Casimir bounds for Cr₄Gd₄ as a cubane with a dangling site on each vertex

Sites 1, 2, 3, 4 are Cr³⁺ (s = 3/2); sites 5, 6, 7, 8 are Gd³⁺ (s = 7/2). H = Σ J Sᵢ·Sⱼ over 10 bonds (model values, cm⁻¹):
J = 10 on 1–2, 1–3, 1–4, 2–3, 2–4, 3–4
J = 2 on 1–5, 2–6, 3–7, 4–8
Bound E₀, the lowest of its 1,048,576 energies, by splitting H into solvable pieces.

Bounds are rounded outwards (lower ones down, upper ones up). Gaps, the slack and its shares come from the printed numbers.

If H is a sum of pieces, E₀ is at least the sum of their lowest eigenvalues. S(A) sums the spins on the sites A, so S(A)² = Σ s(s+1) + 2Σ Sᵢ·Sⱼ. Two such spins of sizes a and b, coupled to c (written a ⊗ b → c), have S(A)·S(B) = [c(c+1) − a(a+1) − b(b+1)]/2. Images are under the 24 symmetries generated by (3 4)(7 8), (1 2)(5 6) and (2 3)(6 7).

Minimizing each bond, E₀ ≥ −6×10×(3/2)×(3/2 + 1) − 4×2×(3/2)×(7/2 + 1) = −279. That would need S₁·S(2,3,4,5) = −3×3.75 − 6.75 = −18, below its minimum −13.5.

A star is a site with some of its neighbours. A linear program shares the couplings among stars:
  2 S₁·S(2,3,4,5) ≥ −2×(3/2)×(8 + 1) = −27; likewise S₂·S(1,3,4,6), S₃·S(1,2,4,7) and S₄·S(1,2,3,8)
  3 S₁·S(2,3,4) ≥ −3×(3/2)×(9/2 + 1) = −24.75; likewise S₂·S(1,3,4), S₃·S(1,2,4) and S₄·S(1,2,3)
Pairs in several pieces get their full J: 2×3 + 2×2 = 10 on 1–2 (and pairs equivalent by symmetry). So E₀ ≥ −4×27 − 4×24.75 = −207. No weights do better: ⟨Sᵢ·Sⱼ⟩ = −2.75 on 1–2, 1–3, 1–4, 2–3, 2–4, 3–4; −5.25 on 1–5, 2–6, 3–7, 4–8 obeys all such inequalities at this energy. But it makes S(1,2,3,4)² = 15 + 2×(−6×2.75) = −18, below its minimum 0.

Adding triangles and tetrahedra:
  5 S(1,2,3,4)² ≥ 0
  2 S₁·S₅ ≥ −2×(3/2)×(7/2 + 1) = −13.5; likewise S₂·S₆, S₃·S₇ and S₄·S₈
Subtract the squares' s(s+1) terms, 20×3.75 = 75. So E₀ ≥ −4×13.5 − 75 = −129. Bicliques such as S(1,2)·S(3,4) gain nothing.

S(A)², S(B)² and S(A)·S(B) commute, so mixed pieces are solvable too, bonded or not:
  2 S₁·S(2,3,4,5) + 0.3 S(2,3,4,5)² is least at 3/2 ⊗ 5 → 7/2: 2×(−9) + 0.3×30 = −9 [4 images]
  0.4 S₁·S(2,3,4) + 0.3 S(2,3,4)² is least at 3/2 ⊗ 3/2 → 0: 0.4×(−3.75) + 0.3×3.75 = −0.375 [4 images]
  −0.6 S₅·S(2,3,4) + 0.7 S(2,3,4)² is least at 7/2 ⊗ 3/2 → 5: −0.6×5.25 + 0.7×3.75 = −0.525 [4 images]
Pairs in several pieces get their full J: 2×2 + 2×1.4 + 4×0.6 + 2×0.4 = 10 on 1–2; 0.6 − 0.6 = 0 on 1–6 (and pairs equivalent by symmetry). Subtract the squares' s(s+1) terms, 15.6×3.75 + 1.2×15.75 = 77.4. So E₀ ≥ −4×9 − 4×0.375 − 4×0.525 − 77.4 = −117.

Any state's mean energy bounds E₀ from above. A collinear state with 3, 4, 5, 6 down frustrates 1–2, 3–4 and gives −4×22.5 − 4×10.5 + 2×22.5 = −87. In a coupled state Sᵢ acts as gᵢS(A) (projection theorem), with g = 1 at first. Joining A to B adds the energy K times the product S(A)·S(B), where K = Σ J gᵢgⱼ over the bonds between them:
  Align S(1,8) to 5: g = 3/10 for s = 3/2 and 7/10 for s = 7/2.
  Align S(2,7) to 5: g = 3/10 for s = 3/2 and 7/10 for s = 7/2.
  Align S(3,6) to 5: g = 3/10 for s = 3/2 and 7/10 for s = 7/2.
  Align S(4,5) to 5: g = 3/10 for s = 3/2 and 7/10 for s = 7/2.
  S(1,8) with S(4,5), 5 ⊗ 5 → 0: product (0 − 30 − 30)/2 = −30, K = 10×(3/10)×(3/10) + 2×2×(3/10)×(7/10) = 1.74, energy −52.2.
  S(2,7) with S(3,6), 5 ⊗ 5 → 0: product (0 − 30 − 30)/2 = −30, K = 10×(3/10)×(3/10) + 2×2×(3/10)×(7/10) = 1.74, energy −52.2.
So E₀ ≤ −2×52.2 = −104.4, with S = 0.

method | certified E₀ | relative gap to −110.48
10 bonds | ≥ −279.00 | 153%
+ 44 stars | ≥ −207.00 | 87%
+ 5 triangles and tetrahedra | ≥ −129.00 | 17%
+ 3 bicliques | ≥ −129.00 | 17%
12 pieces as above | ≥ −117.00 | 5.9%
SDP, ⟨O†O⟩ ≥ 0 for O linear in the spins (4 moments, <0.1 s) | ≥ −136.49 | 24%
SDP, O quadratic (36 moments, <0.1 s) | ≥ −112.01 | 1.4%
collinear | ≤ −87.00 | 21%
coupled | ≤ −104.40 | 5.5%
matrix-product state (80 multiplets kept, S = 0, 2 s) | ≤ −110.48 | 0

Uncertified ⟨Sᵢ·Sⱼ⟩, averaged over images, in the matrix-product state (coupled state in brackets): −1.07 (−0.90) on 1–2, −5.75 (−6.30) on 1–5. The last split's slack, −110.48 + 117 = 6.52, divides among its pieces by how far their means in that state (from unrounded correlations) exceed their minima:
piece | mean | minimum | share with images
−0.6 S₅·S(2,3,4) + 0.7 S(2,3,4)² | 0.227 | −0.525 | 46%
0.4 S₁·S(2,3,4) + 0.3 S(2,3,4)² | 0.15 | −0.375 | 32%
2 S₁·S(2,3,4,5) + 0.3 S(2,3,4,5)² | −8.65 | −9 | 21%
Rounding makes the shares total 99%.